Barta bounds for the 3dδ level of FHe¹⁰⁺ at R = 1

An electron in ℝ³ has H = −½Δ − 9/r_A − 2/r_B in atomic units, with A and B fixed 1 apart. With ξ = r_A+r_B and η = r_B−r_A, 3dδ is ρ²e^(2iφ)f(ξ)g(η), in cylindrical ρ and φ, where f has no node and g has no node. We enclose its energy E without any integral.

Bounds are rounded outwards (lower ones down, upper ones up). Gaps come from the printed bounds.

The atomic ψ = ρ²e^(2iφ)exp(−3r_A) has Hψ/ψ = −9/2 − 2/r_B, which has no floor. With both cusps, ρ²e^(2iφ)exp(−3r_A − (2/3)r_B) has Hψ/ψ = −85/18 − 2cos θ, where AB subtends θ at the electron, so −121/18 ≤ E ≤ −49/18.

For E = −2p², 2r_Ar_B(H−E) acts on fg as the sum of
X = −(ξ²−1)∂² − 6ξ∂ + p²(ξ²−1) − 11ξ and Y = −(1−η²)∂² + 6η∂ + p²(1−η²) − 7η.
X's lowest eigenvalue α and Y's lowest β grow with p and cancel at 3dδ, so α + β ≥ 0 at some p proves E ≥ −2p². By Barta's inequality they lie within the ranges of Xf/f and Yg/g for positive trial functions.

From below, take p = 1.737, t = (ξ−1)/(ξ+1) in [0,1), and f = (ξ+1)^(0.17) e^(−1.737ξ)h(t). Then Xf/f has the term (3.474×3.17 − 11)ξ ≥ 0.01258, and the rest is −1.1006 − 0.3689t − [t(1−t)²h″ + (3 − 8.608t − 1.34t²)h′]/h. Put h = exp(∫v dt) with v = 0.04. That makes the rest
−1.2206 − 0.0262t + 0.0568t² − 0.0016t³,
whose turning and end values are −1.2206 at t = 0, −1.2236 at 0.23 and −1.1916 at 1. Adding the ξ term's 0.01258, α ≥ −1.212.
Put g = exp(∫v dη) with v = 1.2 + 0.24η. Then Yg/g = 3.0172 − 7η − 3.0172η² − (1−η²)(1.68 + 0.576η + 0.0576η²) + 6η(1.2 + 0.24η)
= 1.3372 − 0.376η + 0.0452η² + 0.576η³ + 0.0576η⁴,
whose turning and end values are 1.2400 at η = −1, 1.4682 at −0.51, 1.2316 at 0.43 and 1.6400 at 1. So β ≥ 1.231, α + β ≥ 0.019, and E ≥ −2(1.737)² ≥ −6.035. Here and below, coefficients are shown rounded, but each step and value uses the exact ones.

From above, take p = 1.725, and f = (ξ+1)^(0.18) e^(−1.725ξ)h(t). Then Xf/f has the term (3.45×3.18 − 11)ξ ≤ −0.029, and the rest is −1.161 − 0.3924t − [t(1−t)²h″ + (3 − 8.54t − 1.36t²)h′]/h. Put h = exp(∫v dt) with v = 0.04. That makes the rest
−1.281 − 0.0524t + 0.0576t² − 0.0016t³,
whose turning and end values are −1.2810 at t = 0, −1.2931 at 0.46 and −1.2774 at 1. Adding the ξ term's −0.029, α ≤ −1.306.
Put g = exp(∫v dη) with v = 1.25 + 0.13η. Then Yg/g = 2.9756 − 7η − 2.9756η² − (1−η²)(1.6925 + 0.325η + 0.0169η²) + 6η(1.25 + 0.13η)
= 1.2831 + 0.175η − 0.5200η² + 0.325η³ + 0.0169η⁴,
whose turning and end values are 0.2800 at η = −1, 1.3000 at 0.21, 1.2636 at 0.80 and 1.2800 at 1. So β ≤ 1.300, α + β ≤ −0.006, and E ≤ −2(1.725)² ≤ −5.951.

At p = 1.737, α's floor −1.212 becomes −1.46 without the coefficient 0.04. At p = 1.737, β's floor 1.231 becomes −5.56 without the coefficient 1.2 and −0.20 without the coefficient 0.24. Without (ξ+1)^(0.17), Xf/f would fall like −0.578ξ and give no bound.

Tuning p and the polynomials in the two exponents, of the listed degrees in t and η, gives these bounds on E. It starts from a fit to the finite-difference results below. The slack is how far the floors lie under α and β at the true p.
degrees | lower | upper | gap/(−E) | slack under α, β | time
0, 0 | −13.3 | −3.3 | 167% | 0.3, 8 | 4 ms
0, 1 | −6.73 | −5.86 | 15% | 0.3, 1 | 30 ms
1, 2 | −6.019 | −5.970 | 0.82% | 0.0008, 0.07 | 80 ms
1, 3 | −5.9922 | −5.9822 | 0.17% | 0.0008, 0.008 | 70 ms
2, 4 | −5.98823 | −5.98806 | 0.0028% | 3×10⁻⁵, 0.0001 | 80 ms
3, 6 | −5.9881525 | −5.9881446 | 0.00013% | <10⁻⁶, 7×10⁻⁶ | 0.1 s

Finite differences, uncertified, give E ≈ −5.98815 and α = −β ≈ −1.283. At degree 2, the best Yg/g touches its floor at −1.00 (weight 0.08) and 0.44 (weight 0.92), the weights being the Lagrange multipliers of the search for the highest floor. As a distribution these have ⟨η⟩ = 0.32 and ⟨η²⟩ = 0.26, against the true 0.33 and 0.22.